A particle in a floor plan of 14 rectangles

· A · · · ·
B C · D E ·
F G H I J K
L M N · · ·

The columns are 4, 1, 1, 1, 1 and 3 wide, and the rows, from the top, 1, 2, 2 and 2 high. Bound the lowest eigenvalue λ of the continuum −∇² in the lettered region, with ψ = 0 on its walls. Where is the coarse lower bound's slack?

Bounds are rounded outwards (lower ones down, upper ones up). Gaps come from the printed bounds.

Enlarging the region lowers λ, so the enclosing 11×7 box gives λ ≥ π²(1/121 + 1/49) ≥ 0.2829. Rounding it into a disc of the same area 49 also lowers it (Faber–Krahn), so λ ≥ 2.4048²π/49 ≥ 0.3707. Along a wall-to-wall chord of length ℓ, the kinetic energy is at least π²/ℓ² per unit probability. Summed over the axis-parallel chords through a point, 1/ℓ² is 1/121 + 1/49 = 170/5929 in G; 1/121 + 1/36 = 157/4356 in F; 1/49 + 1/36 = 85/1764 in M; 1/36 + 1/36 = 1/18 in L; 1/49 + 1/25 = 74/1225 in C; 1/36 + 1/25 = 61/900 in B; and no less in A, D, E, H, I, J, K and N. So λ ≥ 170π²/5929 ≥ 0.2829.

The inscribed 5×6 rectangle BCFGLM gives λ ≤ 61π²/900 ≤ 0.6690. A better trial state mixes the normalized ground states of three rectangles, each extended by zero: u₁ on BCFGLM (5×6, level 0.6690), u₂ on FGHLMN (6×4, level 0.8911) and u₃ on FGHIJK (11×2, level 2.549). Where they overlap, (∫uᵢuⱼ, ∫∇uᵢ·∇uⱼ) is (0.770, 0.423) for u₁u₂; (0.383, 0.137) for u₁u₃; (0.397, 0.278) for u₂u₃. These are rounded to the safe side, and ψ = 10u₁ + 3u₂ + u₃ has ∫ψ² ≥ 166.242 and ∫|∇ψ|² ≤ 107.2569, so λ ≤ 0.6452.

Hersch's method gives each shared edge its own number p, and adds p∫ψ² over that edge to the energy on one side and −p∫ψ² on the other, which changes nothing in total. Each rectangle then separates into intervals with these Robin coefficients at their ends (∞ at walls), and λ is at least the lowest rectangle's level. The table gives each interval's two coefficients and its ground state, with rounded constants and coordinates measured within the rectangle, and adds up the exact levels, each rounded down.

rectangle | x ends: ground state | y ends: ground state | level ≥
A | (∞, ∞): sin(πx) | (−3.06, ∞): sinh(3.05(1−y)) | 9.869 − 9.280 = 0.589
B | (∞, 0.57): sin(0.586x) | (−0.34, ∞): sin(0.475(2−y)) | 0.342 + 0.225 = 0.567
C | (−0.57, ∞): sin(1.09(1−x)) | (−0.82, 3.06): sinh(0.778(2−y) + 0.26) | 1.184 − 0.605 = 0.579
D | (∞, 0.66): sin(1.90x) | (−1.75, ∞): sinh(1.75(2−y)) | 3.626 − 3.052 = 0.574
E | (−0.66, ∞): sin(0.976(1−x)) | (−0.73, ∞): sinh(0.615(2−y)) | 0.953 − 0.379 = 0.574
F | (∞, 0.34): sin(0.534x) | (0.28, 0.34): cos(0.529y − 0.49) | 0.285 + 0.279 = 0.564
G | (−0.34, 0.79): sin(0.397(1−x) + 0.47) | (0.25, 0.82): cos(0.640y − 0.37) | 0.157 + 0.409 = 0.566
H | (−0.79, 0.99): sinh(0.740(1−x) + 0.97) | (0.65, ∞): sin(1.06(2−y)) | −0.547 + 1.124 = 0.577
I | (−0.99, 0.87): cosh(1.01(1−x) + 1.3) | (∞, 1.75): sin(1.26y) | −1.020 + 1.585 = 0.565
J | (−0.87, 1.38): sinh(0.770(1−x) + 0.63) | (∞, 0.73): sin(1.08y) | −0.594 + 1.171 = 0.577
K | (−1.38, ∞): sinh(1.38(3−x)) | (∞, ∞): sin(πy/2) | −1.903 + 2.467 = 0.564
L | (∞, 0.26): sin(0.510x) | (∞, −0.28): sin(0.550y) | 0.260 + 0.302 = 0.562
M | (−0.26, 0.71): cos(0.480x + 0.50) | (∞, −0.25): sin(0.583y) | 0.230 + 0.339 = 0.569
N | (−0.71, ∞): sin(0.906(1−x)) | (∞, −0.65): sinh(0.489y) | 0.821 − 0.239 = 0.582

Hence λ ≥ 0.562, set by L. Subdividing tightens this. Each row below uses the optimal p on its grid for the lower bound, and Rayleigh–Ritz with piecewise biquadratic functions for the upper one. Graded parts grow as 1:3:5:… from both ends.

parts per side | numbers p | functions | lower | upper | gap/upper | time
1 | 17 | 35 | 0.566 | 0.589 | 3.9% | 8 ms
2 equal | 90 | 181 | 0.573 | 0.584 | 1.9% | 20 ms
4 equal | 404 | 809 | 0.5779 | 0.5828 | 0.84% | 40 ms
8 equal | 1704 | 3409 | 0.5803 | 0.5825 | 0.38% | 0.2 s
8 graded | 1704 | 3409 | 0.5811 | 0.5823 | 0.21% | 0.2 s
16 graded | 6992 | 13985 | 0.58189 | 0.58219 | 0.052% | 0.8 s

The certificate's 0.562 closes 90% of the gap between Faber–Krahn's 0.3707 and the upper bound 0.58219.

With undivided rectangles, the best p makes all 14 levels equal, and their Lagrange multipliers act as probabilities. On the best trial state the 14 inequalities have a total slack of 0.58219 − 0.566 ≈ 0.016. The shares, uncertified, are:

rectangle | multiplier | trial probability | slack
F | 49.7% | 51.4% | 7.3%
L | 17.1% | 18.1% | 1.3%
B | 14.6% | 14.5% | 1.4%
G | 9.6% | 8.5% | 45.9%
M | 4.0% | 3.7% | 1.3%
H | 2.4% | 1.7% | 23.5%
C | 1.2% | 1.2% | 7.6%
N | 0.9% | 0.7% | 3.5%
I | 0.4% | 0.2% | 7.4%
the other five together | 0.1% | <0.1% | 0.8%